The magnetization curve of the spin-(1, ½) Heisenberg zigzag ladder with unequal legs

Each cell n ∈ ℤ has spins aₙ and bₙ of lengths 1 and ½ (ħ = 1), and

H = H₀ − h Sᶻ_total, with H₀ = Σₙ [aₙ·bₙ + bₙ·aₙ₊₁ − 0.5 aₙ·aₙ₊₁ + 0.25 bₙ·bₙ₊₁].

Bound M, the ground state's Sᶻ per cell, for h ≥ 0.

Bounds on energies, M and h are rounded outwards (lower ones down, upper ones up). Widths come from the printed bounds.

Let e(h) be the ground-state energy per cell. At h = 1.5, the translates of

K = 0.52 a₂·b₂ + 0.48 a₃·b₃ + 0.48 b₁·a₂ + 0.52 b₂·a₃ − 0.5 a₂·a₃ + 0.125 b₁·b₂ + 0.125 b₂·b₃ − 0.75 aᶻ₂ − 0.75 aᶻ₃ − 0.42 bᶻ₁ − 0.66 bᶻ₂ − 0.42 bᶻ₃

add up to H. The lowest sectors of K begin at −1.694 for total Sᶻ = −½ (18 states), −2.6255 for ½ (18), −2.616 for 3/2 (12) and −2.468 for 5/2 (5). So e(1.5) ≥ −2.626.

Below, L ≤ e comes in the same way from clusters of up to nine spins, with optimized weights. These are separate certificates, which are not printed, and L(1.5) = −2.6016 improves on the bound from K. A matrix-product state with ⟨H₀⟩ ≤ ε and magnetization m (both rounded safely) gives e ≤ U = ε − hm, rounded up. Reversing all spins shows that M ≥ 0 for h > 0. A ground state at h is a trial state at h′, so (h′ − h)M ≤ U(h) − L(h′), and the best h′ on each side gives the last column. A cluster certificate proves M = 1.5 for h > 3.001.

h | ε | m | U | L | proved M
0 | −1.8463 | 0.5 | −1.8463 | −1.86 | within ±0.51
0.25 | −1.8463 | 0.5 | −1.9713 | −1.9775 | 0.445 to 0.504
0.5 | −1.8463 | 0.5 | −2.0963 | −2.1003 | 0.475 to 0.506
0.75 | −1.8463 | 0.5 | −2.2213 | −2.2245 | 0.487 to 0.508
1 | −1.8463 | 0.5 | −2.3463 | −2.3497 | 0.492 to 0.511
1.25 | −1.8463 | 0.5 | −2.4713 | −2.4752 | 0.494 to 0.522
1.5 | −1.8463 | 0.5 | −2.5963 | −2.6016 | 0.496 to 0.571
1.75 | −1.6645 | 0.6063 | −2.7255 | −2.739 | 0.50 to 0.75
2 | −1.3603 | 0.7694 | −2.8991 | −2.913 | 0.64 to 0.90
2.25 | −1.0895 | 0.8969 | −3.1075 | −3.122 | 0.77 to 1.01
2.5 | −0.807 | 1.0159 | −3.3467 | −3.359 | 0.89 to 1.12
2.75 | −0.4239 | 1.1614 | −3.6177 | −3.6261 | 1.03 to 1.28
3 | 0.56251 | 1.5 | −3.93749 | −3.93751 | 1.24 to 1.5
3.25 | 0.5625 | 1.5 | −4.3125 | −4.3125 | 1.5

The trial energy −1.8463 − 0.5h exceeds L(0) by at most 0.0137 and L(1.5) by at most 0.0053, so 0.5 − 0.0137/h ≤ M ≤ 0.5 + 0.0053/(1.5 − h) in between. For 0.375 ≤ h ≤ 1.125, this keeps M within 0.463 to 0.515, where 1/2 is 1/3 of saturation. The trial state at h = 0 has, averaged over n, ⟨aᶻₙ⟩ = 0.819, ⟨bᶻₙ⟩ = −0.319, ⟨aₙ·bₙ⟩ = −0.723, ⟨bₙ·aₙ₊₁⟩ = −0.723, ⟨aₙ·aₙ₊₁⟩ = 0.900 and ⟨bₙ·bₙ₊₁⟩ = 0.202.

At h = 0.75, the rows 0.25 and 1.5 give (−1.9775 + 2.2213)/0.5 ≤ M ≤ (−2.2213 + 2.6016)/0.75. That interval depends on the cluster (a run of sites in the order a₁, b₁, a₂, …) as follows.

best of up to three clusters of each length, by the sum of both L | L(0.25) | L(1.5) | M(0.75) | width, as a part of saturation | time
a₁…b₂ | −2.063 | −2.691 | 0.31 to 0.63 | 21% | 0.09 s
a₁…a₃ | −2 | −2.647 | 0.44 to 0.57 | 8.7% | 0.2 s
a₁…b₃ | −1.997 | −2.622 | 0.448 to 0.535 | 5.8% | 0.3 s
a₁…a₄ | −1.984 | −2.614 | 0.474 to 0.524 | 3.3% | 0.6 s
a₁…b₄ | −1.983 | −2.6061 | 0.476 to 0.514 | 2.5% | 2 s
first table (up to 9 spins) | −1.9775 | −2.6016 | 0.487 to 0.508 | 1.4% | 3 s

The rounded table can't prove an exactly flat plateau, but it limits how wide one can be. A state of magnetization M has ⟨H₀⟩ ≥ L + hM for every row of the first table. To be a ground state it must lie at or below every trial energy, which is possible only between the fields listed here for chosen values of M.

M | ⟨H₀⟩ ≥ | lowest h | highest h
0 | −1.86 | 0 | (−1.8463 + 1.86)/0.5 ≤ 0.03
1/2 | −1.8495 | 0 | (−1.6645 + 1.8495)/(0.6063 − 0.5) ≤ 1.75
1 | −0.859 | (−0.859 + 1.0895)/(1 − 0.8969) ≥ 2.23 | (−0.4239 + 0.859)/(1.1614 − 1) ≤ 2.70